Ground-state bootstrap of a Hénon–Heiles potential with quartic confinement

On the whole of ℝ², with ħ = 1, H = ½(p_x² + p_y²) + V and
  V = 0.5(x² + y²) + 0.5(x²y − y³/3) + 0.5(x² + y²)².
Bound the ground energy E₀ on both sides.

Bounds, including derived ones, are rounded outwards (lower ones down, upper ones up). Widths and growth factors come from the printed numbers, and keep two significant digits.

Expanded, V = 0.5x⁴ + x²y² + 0.5y⁴ + 0.5x²y − (1/6)y³ + 0.5x² + 0.5y². The ground state is invariant under x → −x. The partial derivatives of V are
  V_x = 2x³ + 2xy² + xy + x
  V_y = 2x²y + 2y³ + 0.5x² − 0.5y² + y
Stationarity, ⟨[H, O]⟩ = 0, gives
  O = xp_x: ⟨p_x²⟩ = 2⟨x⁴⟩ + 2⟨x²y²⟩ + ⟨x²y⟩ + ⟨x²⟩
  O = yp_y: ⟨p_y²⟩ = 2⟨x²y²⟩ + 2⟨y⁴⟩ + 0.5⟨x²y⟩ − 0.5⟨y³⟩ + ⟨y²⟩
  O = p_y: 2⟨x²y⟩ + 2⟨y³⟩ + 0.5⟨x²⟩ − 0.5⟨y²⟩ + ⟨y⟩ = 0
So E₀ = ⟨ε⟩, with ε = 1.5x⁴ + 3x²y² + 1.5y⁴ + 1.25x²y − (5/12)y³ + x² + y².

Every state has ⟨O†O⟩ ≥ 0, and the ground state also has ⟨O†[H, O]⟩ ≥ 0, as O cannot lower its energy. For O = ∂_x + W, with a polynomial W, these are ⟨P⟩ ≥ 0 and ⟨N⟩ ≥ 0, where
  P = xV_x + W² − W_x, N = ½V_xx − 2WV_x + 0.5|∇W|², and likewise in the other variables.

From below:
  O = ∂_x + 1.5x + 0.2xy: P₁ = 2x⁴ + 2.04x²y² + 1.6x²y + 3.25x² − 0.2y − 1.5
  O = ∂_y + 1.5y + 0.1x² − 0.1y²: P₂ = 0.01x⁴ + 1.98x²y² + 2.01y⁴ + 0.8x²y − 0.8y³ + 3.25y² + 0.2y − 1.5
  ε − 0.5P₁ − 0.5P₂ = 0.495x⁴ + 0.99x²y² + 0.495y⁴ + 0.05x²y − (1/60)y³ − 0.625x² − 0.625y² + 1.5
This equals 1.286 + Σ vᵀGv, where the positive pivots of G's Gaussian elimination show that it is a sum of squares:
  v = (y², x², y, 1), G = [0.495, 0.47, −1/120, −0.32; 0.47, 0.495, 0.008, −0.31665; −1/120, 0.008, 0.015, 0; −0.32, −0.31665, 0, 0.214], pivots ≈ 0.50, 0.049, 0.0097, 0.0036
  v = (xy, x), G = [0.05, 0.017; 0.017, 0.0083], pivots ≈ 0.050, 0.0025
Hence E₀ ≥ 1.286.

From above:
  O = ∂_x + 2.2x: N₃ = −8.8x⁴ − 8.8x²y² − 4.4x²y − 1.4x² + y² + 0.5y + 2.92
  O = ∂_y + 2.2y: N₄ = −8.8x²y² − 8.8y⁴ − 2.2x²y + 2.2y³ + x² − 1.4y² − 0.5y + 2.92
  −ε − 0.24N₃ − 0.24N₄ = 0.612x⁴ + 1.224x²y² + 0.612y⁴ + 0.334x²y − (167/1500)y³ − 0.904x² − 0.904y² − 1.4016
This equals −1.83 + Σ vᵀGv:
  v = (y², x², y, 1), G = [0.612, 0.492, −167/3000, −0.48; 0.492, 0.612, 0.057, −0.4785; −167/3000, 0.057, 0.056, 0; −0.48, −0.4785, 0, 0.4284], pivots ≈ 0.61, 0.22, 0.0031, 0.012
  v = (xy, x), G = [0.24, 0.11; 0.11, 0.053], pivots ≈ 0.24, 0.0026
Hence E₀ ≤ 1.83.

Give weight 1 to x and y and weight 2 to each momentum. Both conditions, for all O up to a total weight, and stationarity, for products of two such O, form a semidefinite program in the moments. Its least and greatest ⟨H⟩ bound E₀, and its duals are checked exactly. The width between the bounds is relative to the zero-point energy, E₀ − min V ≈ 1.47.

constraints | free moments | lower | upper | width | seconds
⟨V⟩ with position moments only | 8 | −0.0001 | none | — | 0.02
weight 2, without ⟨O†[H, O]⟩ ≥ 0 | 7 | 1.30 | none | — | 0.02
weight 2 (8 operators) | 9 | 1.30 | 1.79 | 0.33 | 0.03
weight 3 (16 operators) | 19 | 1.4724 | 1.491 | 0.013 | 0.07
weight 4 (30 operators) | 29 | 1.4738389 | 1.47402 | 1.2×10⁻⁴ | 0.2
weight 5 (50 operators) | 47 | 1.47384300 | 1.47384312 | 8.2×10⁻⁸ | 0.7

Trial states give E₀ ≤ 1.4781 (Hartree product) and E₀ ≤ 1.47384302 (44 oscillator states a variable). The bootstrap's upper bound passes the first at weight 4.

With constraints left out at weight 4, each bound's distance from the opposite end of the best interval, [1.47384300, 1.47384302], grows by the factor in brackets:

restriction | lower | upper
momenta appear in no product | 1.4691 (×1200) | 1.75 (×1600)
no product of two momenta | 1.473801 (×10) | 1.47406 (×1.2)
⟨O†O⟩ only without momenta | 1.28 (×47000) | 1.501 (×150)
⟨O†[H, O]⟩ ≥ 0 only to weight 3, stationarity kept | 1.47285 (×240) | 1.491 (×97)
no O of weight 4 acts on y | 1.47324 (×150) | 1.4835 (×55)

The same constraints bound other means. The further columns are uncertified.

mean of | certified at weight 4 | a loose optimum at weight 2, without ⟨O†[H, O]⟩ ≥ 0 | Hartree product state
y | [−0.00007, 0.00007] | 0 within 10⁻⁴ | −0.0035
x² | [0.28449, 0.28474] | 0.3304 | 0.28
y² | [0.28450, 0.28473] | 0.33 | 0.28
x²y² | [0.07625, 0.07636] | 0.055 | 0.080
x⁴ | [0.22883, 0.22900] | 0.1638 | 0.22
p_x² | [0.88835, 0.88859] | 0.76 | 0.89

The loose optimum has ⟨x⁴⟩/⟨x²⟩² = 1.50, while the true ratio is in [2.822, 2.830]. The covariance of x² and y² is in [−0.00483, −0.00457], so they are anticorrelated. The variance of y is at least 0.284, so the dipole sum rule makes its polarizability at least 4 × 0.284² ≥ 0.322.